10 repelling beads joined by 12 springs

Classical beads a to j move in three dimensions. Each of the springs ab, ac, bc, bd, de, dh, ef, eg, fg, hi, hj, ij has the energy r²/2, and each of the 45 pairs of beads adds 1/r³, r being their distance. Springs can cross. Enclose the lowest energy E₀.

Bounds are rounded outwards (lower ones down, upper ones up), the best c down, and energies in other dimensions up. Unless stated otherwise, gaps come from the printed bounds.

For any w > 0, 1/r³ ≥ m(w) − wr²/2 with m = (5/2)(w/3)^(3/5), and equality at w = 3/r⁵. Giving each pair a weight w leaves Σ m(w) plus a quadratic form in the positions, with the matrix Ω = L − L(w), where L is the springs' graph Laplacian and L(w) that of the weights. So Ω ⪰ 0 proves E₀ ≥ Σ m(w).

Equal weights. The degrees are 2, 3, 2, 3, 3, 2, 2, 3, 2, 2, and det(λ − L) = λ(λ − 2)(λ − 3)³(λ − 5)(λ² − 4λ + 1)². Its lowest nonzero root, 0.2679, must cover the eigenvalue 10w of L(w), so w = 0.02679 and E₀ ≥ 6.63.

Paths. There are 12, 9, 12, 12 pairs at graph distances D = 1, 2, 3, 4. Try w = c/D⁵. By Cauchy–Schwarz a pair's r² is at most D times the sum of r² along a shortest path, so it loads each spring there by c/D⁴, shared equally among such paths. The loads, divided by c, are
bd de dh: 1 + 4/16 + 8/81 + 8/256 = 1.38
ab bc ef eg hi hj: 1 + 1/16 + 2/81 + 4/256 = 1.1028
ac fg ij: 1
Loads up to 1 keep Ω ⪰ 0, so c ≈ 0.7246. The unrounded c gives m ≈ 1.0660, 0.1332, 0.0395, 0.0167 and E₀ ≥ 14.66. Testing Ω directly allows c = 0.805, for 15.61.

Free weights. E is convex in the Gram matrix of the beads, so its minimum in 9 dimensions is easy to find, and its unrounded distances give the best w, here rounded down.
pairs | D | r | w | m | r in 3D
ab bc ef eg hi hj | 1 | 1.278 | 0.879 | 1.1969 | 1.28
ac fg ij | 1 | 1.237 | 1.03 | 1.3163 | 1.24
bd de dh | 1 | 1.365 | 0.632 | 0.9820 | 1.37
ad cd df dg di dj | 2 | 2.560 | 0.0273 | 0.1491 | 2.56
be bh eh | 2 | 2.365 | 0.0405 | 0.1889 | 2.36
ae ah bf bg bi bj ce ch ei ej fh gh | 3 | 3.436 | 0.00626 | 0.0616 | 3.44
af ag ai aj cf cg ci cj fi fj gi gj | 4 | 4.390 | 0.00183 | 0.0295 | 4.30–4.48
Ω has the diagonal 0.044, 0.504, 0.044, 0.94, 0.504, 0.044, 0.044, 0.504, 0.044, 0.044, and exact elimination finds only the positive pivots 0.04, 0.170, 0.01, 0.198, 0.236, 0.007, 0.001, 0.005, 0.007. So E₀ ≥ 16.630. Weights of 14 digits (0.02 s) give 16.65172, and with the best of 150 descents in 3D,
16.65172 ≤ E₀ ≤ 16.65215.

Relative to the upper bound, the gap is 60% with equal weights, 12% with paths, 6.3% with the best c and 0.0026% with free weights. The relaxed optimum spans 5 dimensions (numerically), with Σx² = 21.3, 21.3, 0.765, 0.765, 0.765 along its principal axes. The trial has Σx² = 21.3, 21.3, 2.29. Of the gap, from unrounded values, under 0.1% is the quadratic form Ω, and the tangents lose over 99.9%, led by the row of af (over 99.9%). The best energies found in 1D (27.5086) and in 2D (16.6725) obey the same bound.